Temple's bound for an electron and 7 charges in a centred octahedron

Centre 1 (charge 2) is at the origin; centres 2–7 (charge −0.25) are 2 from the origin along ±x, ±y and ±z. They are held fixed. An electron in ℝ³, at distances r₁, …, r₇ from them, has H = −½Δ − 2/r₁ + 0.25/r₂ + … + 0.25/r₇ in atomic units. We enclose its ground energy E from a trial function's mean ⟨H⟩ and variance σ².

Bounds are rounded outwards (lower ones down, upper ones up), and gaps come from the printed numbers. Each basis's ⟨H⟩ and Eckart's numerator are rounded up, and ρ and Eckart's denominator down.

The point group Oh makes the sites within {2–7} equivalent. The distances, which the sums use unrounded, are
site | to 1 | to 2 | to 3 | to 4 | to 5 | to 6 | to 7 | others' charge/distance, summed | ⟨H⟩ in its 1s orbital
1 | 0 | 2 | 2 | 2 | 2 | 2 | 2 | −0.750 | −1.25
2 | 2 | 0 | 2.83 | 2.83 | 2.83 | 2.83 | 4 | 0.584 | –

The ground state has no node, so the group leaves it unchanged, and all trial functions below are invariant too. If ρ is at most the next level of that symmetry, then ⟨(H−E)(H−ρ)⟩ ≥ 0, so E ≥ ⟨H⟩ − σ²/(ρ − ⟨H⟩) once ⟨H⟩ < ρ. Birman–Schwinger with N Sturmian shells on each of the 7 sites and a bounded tail certifies these floors under the first three such levels:
N | lowest | second | third | time
2 | −1.84 | −0.223 | −0.223 | 10 ms
4 | −1.47 | −0.0908 | −0.0801 | 30 ms
6 | −1.36 | −0.0785 | −0.0409 | 70 ms
8 | −1.31 | −0.0736 | −0.0268 | 90 ms
12 | −1.28 | −0.0683 | −0.0242 | 0.1 s
20 | −1.259 | −0.06438 | −0.02266 | 2.1 s
So take ρ = −0.0644.

As a first trial function u, add up
e^(−0.25r₁²) + 9e^(−1.2r₁²) + 10e^(−8r₁²).
With T = −½Δ and V = T − H, normalized u has ⟨T⟩ = 1.97, ⟨V⟩ = 3.19, ‖Tu‖² = 13.84, 2⟨Tu,Vu⟩ = 31.90 and ⟨V²⟩ = 23.89. So ⟨H⟩ is in [−1.23, −1.22] and σ² = ‖Hu‖² − ⟨H⟩² ≈ 13.84 − 31.90 + 23.89 − 1.49, from unrounded integrals, is at most 4.34, which gives E ≥ −1.23 − 4.34/1.1556 ≥ −4.99.

Now give each site Gaussians with exponents 0.06×2.5ʲ, j = 0–31 for s, 1–10 for p, 1–6 for d and 2–4 for f, and keep their combinations of that symmetry; the interval integrals take 13 s. Temple uses the Ritz vector, and Lehmann's bound is Temple's maximized over the basis, which grows in j or in angular momentum, whichever gives the smaller σ². The split is the percentage of σ² within 0.08 of a site, from 0.08 to 0.8, and beyond 0.8 (uncertified).
basis | size | ⟨H⟩ | σ² ≤ | split | Temple | Lehmann | its gap/(−E)
s, j≤3 | 8 | −0.9796 | 3.47 | 41/52/7 | −4.772 | −1.749 | 61%
s, j≤6 | 14 | −1.241 | 3.40 | 88/12/<1 | −4.14 | −1.70 | 37%
s, j≤10 | 22 | −1.251 | 0.725 | 100/<1/<1 | −1.87 | −1.52 | 21%
s, j≤15 | 32 | −1.2515 | 0.0770 | 100/<1/<1 | −1.317 | −1.307 | 4.4%
s, j≤20 | 42 | −1.25154 | 0.00812 | 96/3/1 | −1.2584 | −1.2582 | 0.53%
s, j≤25 | 52 | −1.251542 | 0.00117 | 70/20/10 | −1.25253 | −1.25246 | 0.073%
s, j≤31 | 64 | −1.251542 | 0.000422 | 18/55/27 | −1.25190 | −1.25185 | 0.025%
sp, j≤31 | 74 | −1.251566 | 0.000208 | 33/38/29 | −1.25175 | −1.25171 | 0.012%
spd, j≤31 | 80 | −1.2515718 | 0.000113 | 51/20/29 | −1.251667 | −1.251653 | 0.0065%
spdf, j≤31 | 83 | −1.2515730 | 8.01×10⁻⁵ | 64/12/24 | −1.251641 | −1.251639 | 0.0053%
In the last row Temple's bound is 8.01×10⁻⁵/1.19 ≈ 6.7×10⁻⁵ under ⟨H⟩, and beats the Sturmian floor −1.259.

Raising the top exponent from 55879 to 5.5×10⁶ divides σ² by 9.5 and lifts Temple's bound by 0.059, while the unrounded ⟨H⟩ moves by 5×10⁻⁸. A missing cusp costs variance in proportion to (charge × ψ)² at the site. The best ψ has |ψ| = 1.6 at {1} and |ψ| = 0.026 at {2–7}, which, counting every site, predicts shares of 100% and <1%; within 0.08 of the sites, the row s, j≤15 has 100% and <1%. In the row s, j≤3, Lehmann's vector cuts Temple's error, measured from −1.2515730, 7.1-fold although only 6% of it is the wanted state; 91% is the last row's second Ritz state, at −0.0551.

Leaving out some of the 83 functions moves the two unrounded bounds as follows:
left out | ⟨H⟩ rises by | Lehmann falls by
j>10 | 4.8×10⁻⁵ | 0.24
exponents up to 0.15 | 2.8×10⁻⁶ | 3.3×10⁻⁶
p | 2.1×10⁻⁵ | 0.00014
d | 6.1×10⁻⁶ | 5.3×10⁻⁵
f | 1.2×10⁻⁶ | 1.4×10⁻⁵
those on {1} | 0.29 | 0.55
those on {2–7} | 0.00020 | 0.0011

With ρ = −0.223 from N = 2, Temple's last gap would be 7.8×10⁻⁵ in place of 6.7×10⁻⁵. Lehmann's method with two levels under ρ = −0.0227 gives E ≥ −1.251637. Its floor for the second level of this symmetry is no better than the Sturmian one, which, with the second Ritz value, puts that level in [−0.0644, −0.0551], which is [1.1871, 1.1966] above E. By Eckart's inequality, at most (⟨H⟩ − E)/(ρ − E) ≤ 6.4×10⁻⁵/1.18 ≤ 5.5×10⁻⁵ of the last Ritz vector's squared norm lies outside the true state. Altogether −1.251637 ≤ E ≤ −1.251573.